Grand potential of free fermions on the triakis triangular lattice with two types of bond at T = 1/2

The infinite triakis triangular lattice has sites A, B and C in each cell (r₁,r₂). With a bare letter meaning cell 0, the bonds of type 1 are the translates of A–B, A–B(−1,0), A–B(0,−1), B–B(1,0), B–B(0,1) and B–B(1,−1); those of type 2 are the translates of B–C, B–C(−1,0) and B–C(0,−1). Spinless fermions hop with the one-particle matrix h, whose elements are −2 on type 1 and −1 on type 2, at zero chemical potential. With Boltzmann's constant 1, bound W = −T ln 2 − Ω, where Ω is the grand potential per site.

Bounds are rounded outwards (lower ones down, upper ones up), and the gaps between them come from the printed numbers.

Over h's eigenvalues ε, Ω = ⟨ε⟩/2 − T⟨ln 2cosh(ε/2T)⟩. So W is the mean of g(x) = (1/2) ln cosh(√x) over the spectrum of x = h². As a sum of T ln(1 + x/ν²) over Matsubara frequencies ν, g has derivatives of alternating sign. The absolute entries of h map the site weights (2, 5, 1) to (30, 75, 15), at most 15 times as much, so x ≤ 225.

Summing the squares in a row of hᵏ gives the diagonal of h²ᵏ.
At A, h²: 3×2² = 12; h⁴: 12² + 6×8² + 15×4² + 3×2² = 780; h⁶: 3×130² + 3×68² + 6×50² + 48² + 6×40² + 9×24² + 12×16² + 6×12² + 12×8² + 6×4² = 101460.
At B, h²: 9×2² + 3×1² = 39; h⁴: 39² + 6×13² + 12×8² + 18×4² + 6×2² = 3615; h⁶: 6×220² + 216² + 3×130² + 6×88² + 9×68² + 3×65² + 6×50² + 3×34² + 6×25² + 18×24² + 3×16² + 6×12² + 15×8² + 6×4² = 523785.
At C, h²: 3×1² = 3; h⁴: 9×4² + 3² + 9×2² + 6×1² = 195; h⁶: 3×65² + 3×34² + 6×25² + 3×24² + 3×16² + 13×12² + 6×10² + 3×8² + 18×4² + 6×2² = 25365.

For k = 0, 1, …, the moments mₖ = ⟨xᵏ⟩ begin 1, 18, 1530, 216870, 36543370, 6612159598, 1245507573222. The means of (225 − x)xᵏ begin 207, 2520, 127380, 12252380, 1610098652, 242228336328.

A Gauss, Radau or Lobatto rule replaces the spectrum by a few weighted nodes with the same moments up to order K, fixing none, one or both ends of x's range as nodes. The others are the roots of a polynomial that is orthogonal under the weight which vanishes at those ends. The rule integrates a Hermite interpolant of g, whose remainder has one sign, so rules with a node at 0 give lower bounds and the others upper bounds.
K = 1: Lobatto gives (23/25) g(0) + (2/25) g(225), so W ≥ 0.572.
   Gauss gives g(18), so W ≤ 1.775.
K = 2: Radau gives (67/85) g(0) + (18/85) g(85), so W ≥ 0.902.
   Radau gives 0.9726 g(280/23) + (134/4895) g(225) ≈ 1.360 + 0.196, so W ≤ 1.556.
K = 3: Lobatto gives 0.6984 g(0) + 0.28577 g(2123/42) + 0.01580 g(225) ≈ 0 + 0.9168 + 0.1130, so W ≥ 1.029.
   Gauss, from the roots of 201x² − 31555x + 260460, gives 0.9336 g(8.741) + 0.06637 g(148.2) ≈ 1.058 + 0.381, so W ≤ 1.439.
K = 4: Radau, from the roots of 4341x² − 905471x + 24663220, gives 0.60846 g(0) + 0.35417 g(32.21) + 0.037370 g(176.4) ≈ 0 + 0.882 + 0.235, so W ≥ 1.117.
   Radau, from the roots of 111207x² − 12306917x + 81390740, gives 0.8995 g(7.064) + 0.09025 g(103.6) + 0.01020 g(225) ≈ 0.886 + 0.428 + 0.073, so W ≤ 1.387.

Gaps are relative to the last row's midpoint, W ≈ 1.21, and some odd K are skipped.
K | W ≥ | W ≤ | gap/W
5 | 1.151 | 1.338 | 15%
6 | 1.172 | 1.304 | 11%
7 | 1.181 | 1.273 | 7.6%
8 | 1.189 | 1.253 | 5.3%
10 | 1.197 | 1.231 | 2.8%
12 | 1.201 | 1.220 | 1.6%
14 | 1.2035 | 1.2132 | 0.80%
16 | 1.2047 | 1.2100 | 0.44%
18 | 1.2055 | 1.2086 | 0.26%
20 | 1.2060 | 1.2079 | 0.16%
These rules and 20 exact moments took 0.3 s. The high-temperature series begins 9/2 − 255/4 + 7229/3 − 62123729/504 ≈ −120911, with growing terms. At K = 8, knowing only x ≤ 450 gives W ≤ 1.266, and having no ceiling W ≤ 1.273, which multiply the gap by 1.2 and 1.3.

Now reverse the hopping's sign on the bonds A–B and A–B(−1,0) and their translates.
At A, h²: 3×2² = 12; h⁴: 12² + 2×8² + 13×4² + 3×2² = 492; h⁶: 2×94² + 58² + 6×24² + 4×18² + 6×16² + 2×14² + 2×12² + 23×8² + 11×4² = 29652.
At B, h²: 9×2² + 3×1² = 39; h⁴: 39² + 2×13² + 8×8² + 4×5² + 18×4² + 6×2² = 2783.
At C, h²: 3×1² = 3; h⁴: 7×4² + 3² + 9×2² + 6×1² = 163; h⁶: 2×57² + 49² + 2×26² + 2×25² + 18² + 4×17² + 9×12² + 6×10² + 8×8² + 22×4² + 6×2² = 15765.
The moments become 1, 18, 1146, 106022, 36241054/3, 4652913994/3, …, first differing at m₂. With the same K for both models, it takes K = 11 to prove that this lowers Ω, by W ≥ 1.231 against the old bound, W ≤ 1.224.